Closing an energy window from both sides: four empty orbitals and two lone pairs of the molecule [Be]=[CH2] with its Be–C bond stretched to 3.15 Å

The molecule CH₂Be (SMILES [Be]=[CH2]), with its Be–C bond stretched from 1.54 to 3.15 Å. It lies in the yz plane. We keep 4 electrons in 6 localized RHF/cc-pVDZ orbitals, and freeze the other 8. Filled in the mean field: 1 = s(Be), 2 = px(C). Empty: 3 = py(Be), 4 = px(Be), 5 = pz(Be), 6 = pz(C).

H = Σ h_pq E_pq + ½ Σ (pq|rs)(E_pq E_rs − δ_qr E_ps), where E_pq = a_p†a_q + b_p†b_q, and a and b annihilate up and down electrons. Our bounds are for this finite model, defined by these rounded integrals, with h_pq = h_qp, (pq|rs) = (qp|rs) = (rs|pq) and all others zero. All energies are in millihartree.
h11 = −1023, h22 = −1176, h33 = −834, h44 = −835, h55 = −858, h66 = −1241, h15 = 81, h16 = −95, h24 = 22, h56 = 38
(11|11) = 334, (11|22) = 181, (11|33) = 334, (11|44) = 333, (11|55) = 340, (11|66) = 214, (22|22) = 523, (22|33) = 157, (22|44) = 161, (22|55) = 169, (22|66) = 506, (33|33) = 366, (33|44) = 326, (33|55) = 331, (33|66) = 184, (44|44) = 363, (44|55) = 330, (44|66) = 187, (55|55) = 374, (55|66) = 201, (66|66) = 629
(12|12) = 3, (13|13) = 69, (14|14) = 68, (15|15) = 73, (16|16) = 27, (24|24) = 5, (25|25) = 1, (26|26) = 31, (34|34) = 19, (35|35) = 20, (36|36) = 5, (45|45) = 20, (46|46) = 5, (56|56) = 4
(11|15) = −9, (11|16) = −30, (11|24) = 10, (11|56) = 6, (22|15) = −36, (22|16) = 66, (22|24) = −35, (22|56) = 10, (33|16) = −39, (33|24) = 11, (33|56) = 5, (44|16) = −38, (44|24) = 13, (44|56) = 5, (55|15) = 6, (55|16) = −33, (55|24) = 11, (55|56) = 4, (66|15) = −45, (66|16) = 84, (66|24) = −31, (66|56) = 14
(12|14) = 6, (12|25) = −1, (12|26) = 7, (12|45) = −2, (12|46) = −2, (13|35) = 2, (13|36) = −18, (14|25) = −3, (14|26) = 2, (14|45) = 2, (14|46) = −18, (15|16) = −8, (15|56) = −11, (16|24) = −8, (23|34) = 1, (24|56) = −1, (25|45) = 2, (26|45) = −2, (26|46) = −3

We want a narrow window on the energy E of the lowest singlet. Is the lower bound or the trial state more at fault? The variational 2-RDM (two-electron reduced density matrix) lower bound, or bootstrap, is a semidefinite program. Its unknowns are the one- and two-body moments (expectation values), and it minimizes ⟨H⟩ under conditions that the true state meets. The moments that it finds, the minimizer, need not be those of any state. They can be taken real, and averaged over spin rotations and the changes of orbitals' signs that leave H unchanged. We start with the sum rules ⟨N⟩ = 4, ⟨E_pq N⟩ = 4⟨E_pq⟩ and ⟨S²⟩ = 0, and with ⟨O†O⟩ ≥ 0 for every O that removes two electrons (the P condition), adds two (Q) or moves one (G). At each step we try further conditions, going on to larger ones, up to a limit, if none gains much. We shortlist them by their results, and from that list keep the cheapest that gains at least half as much as the best. We then try some larger trial states, and take the smallest that would gain more than that condition did. As if full CI were out of reach, we allow at most 89 coefficients.

For orbital 1, say, n1 = E11, q1 = n1 − 1, S1 is its spin, and s1 and d1 project on single and double occupation. A configuration lists the number of electrons in each orbital. The upper bound comes from a cheap configuration-interaction (CI) trial state, here CI in the configurations 210001, 210010, 010021 and 012001, at −2874.112. Its main configurations, with their weights rounded down, are 210001 88.8%, 210010 5.6%, 012001 2.7%, 010021 2.6%. We start from the minimizer's likeliest configuration, and add others, now and later, in order of their gains in perturbation theory. Numbers are computed in floating point unless they are called proved. Proved bounds are rounded outwards. Unproved energies and gains can be off by 1 in their last digit, as we round them so that they add up. Working uses the printed numbers, an expectation value given without working uses the unrounded moments, and a 0 may be a small number rounded.

Step 1. P, Q and G give −2916.336, which leaves a gap of 42.224. We show a few of the moments, rounded, in units of 10⁻⁴. We mostly pick ones that differ a lot from the trial state's, or that a test below depends on.
moment | meaning | trial state | minimizer
d4 | px(Be) doubly occupied | 0 | 275
S2·S3 | spin correlation of px(C) and py(Be) | 0 | −22
S2·S4 | spin correlation of px(C) and px(Be) | 0 | −228
S2·S5 | spin correlation of px(C) and pz(Be) | −424 | −2233
S2·S6 | spin correlation of px(C) and pz(C) | −7076 | −3737
S3·S6 | spin correlation of py(Be) and pz(C) | 0 | −31
E61 | an electron from s(Be) to pz(C) | 0 | 2904
Against the trial state, the minimizer changes the terms of H that move no electrons by +51.75. Among the others, it saves most on moving an electron from s(Be) to pz(C) (−51.23), then an electron from pz(C) to pz(Be) (−22.68), then a pair from s(Be) to px(Be) (−18.22).

Erdahl's T1 condition is ⟨O†O + OO†⟩ ≥ 0 for any sum O of products of three annihilators. The three-body terms cancel. T2 is like T1, but for products of a creator followed by two annihilators. The negative eigenvalues of the whole T1 matrix, over spin orbitals, add up to −2346 in those units, with most weight on products of the orbitals 166 (12%), 115 (10%), 114 (8%) and 116 (8%). Those of T2 add up to −19365, led by 2†16 (5%), 1†26 (3%), 2†15 (3%) and 4†24 (3%).

To find the numbered tests, we scan thousands of simple inequalities at the minimizer, and pick a few that it breaks, favouring short ones with a large estimated gain.

(1) The spin of py(Be) can't pair fully with px(C) and pz(C) at once. They have spin j ≤ 1, and its product with a spin ½ is at least −(j + 1)/2. So S3·(S2 + S6) ≥ −s3.
⟨s3 + S2·S3 + S3·S6⟩ = 15 + (−22) + (−31) = −38, which is impossible. The trial state gives 0.

(2) An odd number of electrons in px(C) leaves a net spin. With Y = q2 and T = S2 + 2 S4, Y + 2Tz is odd, so its square is at least 1, and averaging over rotations gives 3Y² + 4T² ≥ 3.
⟨Y²⟩ = ⟨1 − s2⟩ = 10000 − 9371 = 629
⟨T²⟩ = ⟨¾ s2 + 3 s4 + 4 S2·S4⟩ = ¾(9371) + 3(150) + 4(−228) ≈ 6566
⟨3Y² + 4T² − 3⟩ = 3(629) + 4(6566) − 30000 = −1849, which is impossible. The trial state gives 0.

Braces limit O to some orbitals. Three sets in braces give the orbitals for each of O's three factors. We can ask that a few orbitals have a positive reduced density matrix, with only the electron numbers and spins that the other orbitals can complete. Its higher moments are new unknowns, shared with any other condition on those orbitals.
A condition's cost is its number of Lagrange multipliers: one for an equation or inequality, and r(r + 1)/2 for each spin block with r rows, which makes 2034 for P, Q and G. Its least eigenvalue is that of its matrix at the current minimizer, in the moments' units, with a row for each distinct product of operators. Its gain is the rise in the bound when we add it and solve again. A density matrix has a row for each allowed state. Higher moments are chosen to make the least eigenvalue as large as possible, even where kept conditions share them.
To search for good orbitals for a type of condition, we estimate the gains of many choices, solve with up to three of the most promising, and list the best. Other candidates may just take the orbitals of a numbered test. In all we solve with 12 conditions, and list 7.
condition | cost | least eigenvalue | gain
(2) alone | 1 | – | 0.135
density matrix of {2,4} | 15 | −19 | 0.142
T2 on {2,4} | 39 | −78 | 0.142
density matrix of {2,3,6} | 91 | −12 | 0.597
density matrices of {1,2,6} and {1,5,6} | 182 | −29 | 3.483
T1 on {1,2,5,6} | 220 | −193 | 0.466
T1 on {2,6}{1,4,6}{2,5,6} | 259 | −177 | 0.523
We keep the density matrices of {1,2,6} and {1,5,6}, and the gap falls to 38.741.

We can also lower the upper bound. The trial state has 4 coefficients, one for each spin-adapted configuration, and we try some with more.
trial state | coefficients | fall in energy
CI with a fixed number of electrons in each group of orbitals (2 in {1,5}, 1 in {2,3}, 0 in {4}, 1 in {6}) | 8 | −26.549
the same CI with 010201, 110011, 110020, 112000, 012010, 110200, 110002 and 010210 added | 13 | 34.168
CI with at most two singly occupied orbitals | 75 | 18.383
multireference CISD (up to two electrons moved from 210001 or 210010) | 78 | 35.047
We move to the same CI with 010201, 110011, 110020, 112000, 012010, 110200, 110002 and 010210 added, at −2908.280, and the gap falls to 4.573.

Step 2.
moment | meaning | trial state | minimizer
s2 | px(C) singly occupied | 10000 | 9472
S1·S3 | spin correlation of s(Be) and py(Be) | 0 | 16
S2·S6 | spin correlation of px(C) and pz(C) | −4041 | −3594
S3·S6 | spin correlation of py(Be) and pz(C) | 0 | −64
E61 | an electron from s(Be) to pz(C) | 3040 | 2921

The negative eigenvalues of T1 add up to −644, led by 114 (15%), 266 (13%), 225 (9%) and 226 (7%). Those of T2 add up to −7152, led by 4†24 (6%), 1†26 (4%), 4†46 (4%) and 2†16 (3%).

(3) W = S3·S6 − 3 S1·S3 vanishes unless py(Be) has an unpaired electron. If only orbital 6 has one too, W ≥ −¾, and if only 1 has, W ≥ −¾. If both have, W is −½ in the quartet and ½ ± ½√13 in the doublets. So, rounding down, W ≥ −(11/8) s3.
⟨(11/8) s3 + S3·S6 − 3 S1·S3⟩ = (11/8)(13) + (−64) − 3(16) ≈ −94, which is impossible. The trial state gives 0.

(4) The spin of s(Be) can couple to py(Be) only while that holds one electron, and S1·S3 is −¾ in a singlet and ¼ in a triplet. So S1·S3 ≤ ¼ s3.
⟨¼ s3 − S1·S3⟩ = ¼(13) − 16 = −12.75, which is impossible. The trial state gives 0.

T2′ extends T2 by letting each of its two squares add its own single annihilators, on any of the same orbitals, to O.
We solve with 23 conditions, and list 9. From a long list like this one we also drop some at random, but never the best of all.
condition | cost | least eigenvalue | gain
(4) alone | 1 | – | 0.156
(3) alone | 1 | – | 0.140
density matrix of {1,3} | 15 | −6.5 | 0.157
density matrix of {2,3,6} | 91 | −5.3 | 0.210
density matrix of {1,3,6} | 91 | −4.8 | 0.360
density matrices of {1,3,6}, {2,3,4} and {2,4,5} | 273 | −5.1 | 0.559
T2 on {1,5,6}†{2,4}{5,6} | 378 | −77 | 0.619
T2 on {1,4,5,6}†{2,6}{1,2,5} | 1200 | −121 | 0.769
T2′ on {1,5,6}†{2,4}{1,5,6} | 1252 | −119 | 1.106
We keep the density matrices of {1,3,6}, {2,3,4} and {2,4,5}, and the gap falls to 4.014.

trial state | coefficients | fall in energy
the same CI with 200110 and 010012 added | 15 | 0.478
the same CI with 200110, 010012, 100102 and 020101 added | 17 | 0.753
CISD (up to two electrons moved from 210001) | 63 | −0.869
multireference CISD (up to two electrons moved from 210001 or 110011) | 87 | 0.940
We move to the same CI with 200110, 010012, 100102 and 020101 added, at −2909.033, and the gap falls to 3.261.

Step 3.
moment | meaning | trial state | minimizer
s2 | px(C) singly occupied | 9991 | 9483
q2q6 | excess electrons in px(C) times excess electrons in pz(C) | −3 | −385
S2·S3 | spin correlation of px(C) and py(Be) | 0 | −18
S3·S6 | spin correlation of py(Be) and pz(C) | 0 | −14
E41² | a pair from s(Be) to px(Be) | −2091 | −2401
Against the trial state, the minimizer changes the terms of H that move no electrons by +4.49. Among the others, it saves most on moving a pair from s(Be) to px(Be) (−2.11), then an electron from px(C) to px(Be) (−2.04), then two electrons from s(Be) and px(C) to px(Be) and pz(C) (−1.25).

The negative eigenvalues of T1 add up to −615, led by 266 (15%), 225 (13%), 226 (11%) and 114 (8%). Those of T2 add up to −5938, led by 1†26 (5%), 4†24 (5%), 4†46 (4%) and 5†14 (4%).

(5) W = 3 S3·S6 + 2 S2·S3 vanishes unless py(Be) has an unpaired electron. If only orbital 6 has one too, W ≥ −9/4, and if only 2 has, W ≥ −3/2. If both have, W is 5/4 in the quartet and −5/4 ± ½√7 in the doublets. So, rounding down, W ≥ −(21/8) s3.
⟨(21/8) s3 + 3 S3·S6 + 2 S2·S3⟩ = (21/8)(24) + 3(−14) + 2(−18) = −15, which is impossible. The trial state gives 0.

Doublet or quartet limits O to that spin.
We solve with 9 conditions, and list 7.
condition | cost | least eigenvalue | gain
(5) alone | 1 | – | 0.011
density matrix of {2,3,6} | 91 | −0.50 | 0.011
T1 on {1,2,5,6} | 220 | −19 | 0.046
density matrices of {1,3,5}, {2,3,5}, {2,5,6} and {3,5,6} | 364 | −2.3 | 0.117
doublet T1 on {1,2,4,5,6} | 820 | −91 | 0.398
T1 on {1,2,4,5,6} | 875 | −91 | 0.398
T2′ on {1,5,6}†{2,4}{1,5,6} | 1252 | −111 | 0.970
The last addition has cut the gain of the density matrix of {2,3,6} from 0.210 to 0.011. We keep T2′ on {1,5,6}†{2,4}{1,5,6}, and the gap falls to 2.291.

trial state | coefficients | fall in energy
the same CI with 000112 and 120100 added | 19 | 0.114
the same CI with 000112, 120100, 020110 and 100120 added | 21 | 0.156
the same CI with 000112, 120100, 020110, 100120, 200101, 100111, 002110 and 000121 added | 26 | 0.194
multireference CISD (up to two electrons moved from 210001 or 110011) | 87 | 0.187
The condition gained more, so the trial state stays.

Step 4.
moment | meaning | trial state | minimizer
s2 | px(C) singly occupied | 9991 | 9772
S2·S4 | spin correlation of px(C) and px(Be) | 0 | −48
S2·S6 | spin correlation of px(C) and pz(C) | −3930 | −3703
E42 | an electron from px(C) to px(Be) | −32 | 163
E41² | a pair from s(Be) to px(Be) | −2091 | −2320

The negative eigenvalues of T1 add up to −318, led by 224 (18%), 566 (13%), 225 (12%) and 226 (9%). Those of T2 add up to −3447, led by 4†24 (5%), 2†16 (5%), 4†14 (4%) and 4†56 (3%).

We solve with 14 conditions, and list 8.
condition | cost | least eigenvalue | gain
T2 on {3,5,6} | 423 | −3.2 | 0.001
T1 on {1,2,6}{2,5,6}{1,4,5,6} | 650 | −70 | 0.211
doublet T1 on {1,2,4,5,6} | 820 | −73 | 0.235
T1 on {1,2,4,5,6} | 875 | −73 | 0.235
density matrices of {1,2,4,6} and {1,2,5,6} | 1014 | −6.9 | 1.810
T2 on {1,2,4,5,6}†{2,6}{1,2,4,6} | 2155 | −89 | 0.284
all of T1 | 2695 | −75 | 0.271
T2′ on {1,2,4,5,6}†{1,2,4,6}{1,2,4,6} | 4560 | −169 | 0.793
We keep the density matrices of {1,2,4,6} and {1,2,5,6}, and the gap falls to 0.481.

trial state | coefficients | fall in energy
the same CI with 000112 and 120100 added | 19 | 0.114
the same CI with 000112, 120100, 020110 and 100120 added | 21 | 0.156
the same CI with 000112, 120100, 020110, 100120, 200101, 100111, 002110 and 000121 added | 26 | 0.194
multireference CISD (up to two electrons moved from 210001 or 110011) | 87 | 0.187
The condition gained more, so the trial state stays.

We stop here, at our limit of four steps.

These four additions cost 2721. Leaving out each addition in turn would lose 0.000, 0.299, 0.082 and 1.810. So the density matrices of {1,2,6} and {1,5,6} could now be dropped. For comparison, with the last trial state, P, Q and G would leave 5.698 with all of T1 at a cost of 2695, or 0.564 with all of T2′ at a cost of 30201.

For the conditions that we kept, the Lagrange multipliers write H as a constant plus terms with nonnegative expectation values (a sum-of-squares certificate, too long to print). Rounding them and the trial state, checking in exact arithmetic and rounding the result outwards proves −2909.515 ≤ E ≤ −2909.033.
Evaluating the certificate in the trial state shows where the remaining gap is, rounded so as to add up: 0.078 in P, 0.131 in G, 0.010 in the density matrices of {1,2,6} and {1,5,6}, 0.013 in the density matrices of {1,3,6}, {2,3,4} and {2,4,5}, 0.056 in T2′ on {1,5,6}†{2,4}{1,5,6} and 0.193 in the density matrices of {1,2,4,6} and {1,2,5,6}. The other condition has under 0.001. Full CI, which is affordable here, gives −2909.236, so 0.203 of the gap is the trial state's own error.